15 free fermions in a dodecomino

· · A B
C D E F
G H I ·
J K L ·

A to L are unit squares. Spinless fermions fill the lowest 15 levels λₙ of the continuum −∇² in their union, which has hard walls. Bound each level and the total energy. Which level is sin πx sin πy?

Bounds are rounded outwards (lower ones down, upper ones up). Gaps and percentages come from the printed bounds.

With area 12, the Li–Yau bound on the sum is 2π×15²/12 ≥ 117.8. Cutting the region into rectangles, and freeing each side that isn't entirely wall, lowers every level. A rectangle's levels are π² times the sum of (half-waves/length)² along x and y:

piece | size | hard on | levels/π²
ABEF | 2×2 | right, top | (1/4)² + (1/4)² = 1/8; (1/4)² + (3/4)² = 5/8; (3/4)² + (1/4)² = 5/8; (3/4)² + (3/4)² = 9/8; (1/4)² + (5/4)² = 13/8; (5/4)² + (1/4)² = 13/8; too high: (3/4)² + (5/4)² = 17/8
CD | 2×1 | left, top | (1/4)² + (1/2)² = 5/16; (3/4)² + (1/2)² = 13/16; too high: (5/4)² + (1/2)² = 29/16
GHIJKL | 3×2 | left, right, bottom | (1/3)² + (1/4)² = 25/144; (2/3)² + (1/4)² = 73/144; (1/3)² + (3/4)² = 97/144; (2/3)² + (3/4)² = 145/144; 1 + (1/4)² = 17/16; 1 + (3/4)² = 25/16; (1/3)² + (5/4)² = 241/144; too high: (4/3)² + (1/4)² = 265/144

Hard partitions raise every level:

piece | size | levels/π²
A | 1×1 | 1 + 1 = 2; too high: 1 + 2² = 5
BF | 1×2 | 1 + (1/2)² = 5/4; 1 + 1 = 2; too high: 1 + (3/2)² = 13/4
CDEGHIJKL | 3×3 | (1/3)² + (1/3)² = 2/9; (1/3)² + (2/3)² = 5/9; (2/3)² + (1/3)² = 5/9; (2/3)² + (2/3)² = 8/9; (1/3)² + 1 = 10/9; 1 + (1/3)² = 10/9; (2/3)² + 1 = 13/9; 1 + (2/3)² = 13/9; (1/3)² + (4/3)² = 17/9; (4/3)² + (1/3)² = 17/9; 1 + 1 = 2; (2/3)² + (4/3)² = 20/9; (4/3)² + (2/3)² = 20/9; too high: 1 + (4/3)² = 25/9

Crouzeix–Raviart levels μₙ on triangles of diameter at most h give 1/λₙ ≤ 1/μₙ + (0.1893h)² (Liu). This proves λ₁₇ ≥ 22.9, which lets the Lehmann–Goerisch method turn 16 piecewise polynomial Ritz functions into lower bounds. Level by level, there are four lower bounds and two upper ones:

n | ≥ cut | ≥ enclosing 4×4 box | ≥ Liu | ≥ Lehmann | ≤ Ritz | ≤ partitioned
1 | 1.23 | 1.23 | 2.10 | 2.1102 | 2.1103 | 2.20
2 | 1.71 | 3.08 | 4.08 | 4.1317 | 4.1319 | 5.49
3 | 3.08 | 3.08 | 5.44 | 5.4769 | 5.4770 | 5.49
4 | 5.00 | 4.93 | 5.86 | 5.8978 | 5.8979 | 8.78
5 | 6.16 | 6.16 | 8.54 | 8.6247 | 8.6248 | 10.97
6 | 6.16 | 6.16 | 10.45 | 10.5591 | 10.5593 | 10.97
7 | 6.64 | 8.01 | 10.68 | 10.8053 | 10.8054 | 12.34
8 | 8.01 | 8.01 | 11.98 | 12.1365 | 12.1366 | 14.26
9 | 9.93 | 10.48 | 12.50 | 12.6571 | 12.6573 | 14.26
10 | 10.48 | 10.48 | 14.04 | 14.2382 | 14.2384 | 18.65
11 | 11.10 | 11.10 | 15.74 | 15.9734 | 15.9736 | 18.65
12 | 15.42 | 12.33 | 17.99 | 18.2914 | 18.2927 | 19.74
13 | 16.03 | 12.33 | 18.46 | 18.7361 | 18.7375 | 19.74
14 | 16.03 | 15.42 | 19.35 | 19.7391 | 19.7393 | 19.74
15 | 16.51 | 15.42 | 20.57 | 21.0152 | 21.0198 | 21.94

Below, bracketing sums the cut and partitioned columns, and the finer Liu row and the last row sum theirs. The other rows are separate runs. Rows with a polynomial degree use Lehmann–Goerisch and Ritz, on meshes that are plain or graded towards the re-entrant corners. Liu's totals are compared with the last upper bound.

method | size | total ≥ | total ≤ | gap/upper | time
bracketing | 3 and 3 pieces | 133 | 204 | 35% | –
Liu, h = 0.50 | 272 edges | 148.2 | – | 18% | 40 ms
Liu, h = 0.13 | 4544 edges | 177.7 | – | 1.5% | 0.5 s
degree 2 | 81 functions | no bound, as Ritz value 16 is 24.69 | 194.3 | – | 5 ms
degree 3 | 193 functions | 175.5 | 181.4 | 3.3% | 20 ms
degree 3, graded | 397 functions | 177.2 | 181.1 | 2.2% | 30 ms
degree 5, graded | 1721 functions | 180.3927 | 180.4018 | 0.0050% | 0.1 s

The function sin πx sin πy vanishes on every grid line, so 2π² = 19.739… is an exact level. Only the enclosure of λ₁₄ contains it, so it is that level, and simple. It has 12 nodal domains, where Courant's theorem allows 14.